Hydrogen in a hard sphere with a field gradient and an electric field

In atomic units and without spin, H = ½p² − 1/r − 0.9(2z² − x² − y²) + 0.5z in the continuum ball r < 2, with ψ = 0 at its wall. Enclose E, the lowest level with L_z = 2. Levels are counted within that sector.

Bounds are rounded outwards (lower ones and floors down, upper ones up). Gaps come from the printed numbers.

Split off U = −0.9(2z² − x² − y²) + 0.5z, which is at least −7.2 − 1 = −8.2 in the ball. The rest separates, and local energies bound its first levels:
level | orbital | at least | with U = −8.2
1 | 3d | 3.327 | −4.873
2 | 4f | 5.342 | −2.858
3 | 5g | 7.646 | −0.554
4 | 4d | 9.314 | 1.114
5 | 6h | 10.245 | 2.045
6 | 5f | 12.631 | 4.431
7 | 7i | 13.139 | 4.939
8 | 6g | 16.252 | 8.052

Try f = r²(2 − r)Y(2, 2), where Y(ℓ, m) are normalized spherical harmonics with Condon–Shortley signs.
  (2z² − x² − y²)Y(2, 2) = r²[−(4/7)Y(2, 2) + (2√3/7)Y(4, 2)], and ⟨r²⟩ = 112/55.
  zY(2, 2) = r[(√7/7)Y(3, 2)], and ⟨r⟩ = 7/5.
With ⟨½p²⟩ = 9/2 and ⟨1/r⟩ = 3/4, E ≤ 4.5 − 0.75 + 288/275 ≤ 4.798, and the variance is 11.24. Temple's bound E ≥ ⟨H⟩ − variance/(ρ − ⟨H⟩) needs a floor ρ under level 2 but above ⟨H⟩, and −2.858 is too low.

To raise it, replace U by sU − 8.2(1 − s), so that every level rises with s. A floor ρ for one level then stays valid at larger s. There, each negative root of (H − ρ)v = μ(H − ρ)²v in a basis gives a floor ρ + 1/μ for one of the levels below (Lehmann). With 105 polynomials, and each s chosen beforehand from their Ritz values:
s | floor used | new floors, from level 1 | seconds, given the matrices
0.4 | 8.052 for level 8 | −1.280, 0.379, 2.529, 4.708, 5.049, 7.713, 7.894 | 0.05
0.7 | 7.713 for level 6 | 1.349, 2.754, 4.798, 7.264, 7.409 | 0.008
1 | 7.264 for level 4 | 3.884, 5.099, 7.046 | 0.005
With ρ = 5.099 as the floor for level 2, the single function f gives about 4.7973 − 11.24/0.3017, so E ≥ −33. Three orthogonal functions, each normalized, do better:
function | row of H | row of H² | coefficient
r²(2 − r)Y(2, 2) | 4.7973, 2.1883, −0.9655 | 34.2578, 61.7776, −14.5117 | 20
r²(2 − r)(r − 7/5)Y(2, 2) | 2.1883, 12.0593, −0.5990 | 61.7776, 260.1656, −19.0391 | −5
r⁴(2 − r)Y(4, 2) | −0.9655, −0.5990, 8.6298 | −14.5117, −19.0391, 131.9290 | 1
That mixture has ⟨H⟩ ≈ 1758.7423/426 ≈ 4.1285, ⟨H²⟩ ≈ 7593.592/426 ≈ 17.8253 and variance 0.781, so 3.32 ≤ E ≤ 4.13.

Lehmann's lower bound is Temple's for the best mixture. Here it and Ritz's upper bound use polynomials in r, x, y and z that vanish at the wall, and Δ ≈ 1.21 is the distance to level 2.
degree | functions | Lehmann from 5.099 | Ritz | gap/Δ | seconds, given the matrices
3 | 1 | −33 | 5 | 31 | 0.005
4 | 3 | 3.22 | 4.17 | 0.79 | 0.004
5 | 6 | 3.43 | 4.00 | 0.47 | 0.003
6 | 10 | 3.820 | 3.910 | 0.074 | 0.004
7 | 15 | 3.844 | 3.892 | 0.040 | 0.004
9 | 28 | 3.8831 | 3.8849 | 0.0015 | 0.004
11 | 45 | 3.884643 | 3.884696 | 4.4e-5 | 0.006
13 | 66 | 3.88469262 | 3.88469335 | 6.0e-7 | 0.007
The first floor, −2.858, is below E itself.

The best function has ⟨2z² − x² − y²⟩ ≈ −0.241 (f has −1.16) and ⟨z⟩ ≈ −0.358 (f has 0), and its largest weights are 0.8498 on Y(2, 2), 0.0722 on Y(4, 2), 0.0704 on Y(3, 2), 0.0053 on Y(5, 2) and 0.0021 on Y(6, 2) (uncertified).

Scaling the applied fields:
factor | steps in s | level 2's floor before | after | lower | upper
0.1 | 1 | 4.522 | 5.339 | 3.41315 | 3.41316
0.3 | 2 | 2.882 | 5.318 | 3.57030 | 3.57031
0.7 | 4 | −0.398 | 5.214 | 3.80930 | 3.80931
1 | 3 | −2.858 | 5.099 | 3.88469 | 3.88470
1.3 | 6 | −5.318 | 4.991 | 3.81111 | 3.81112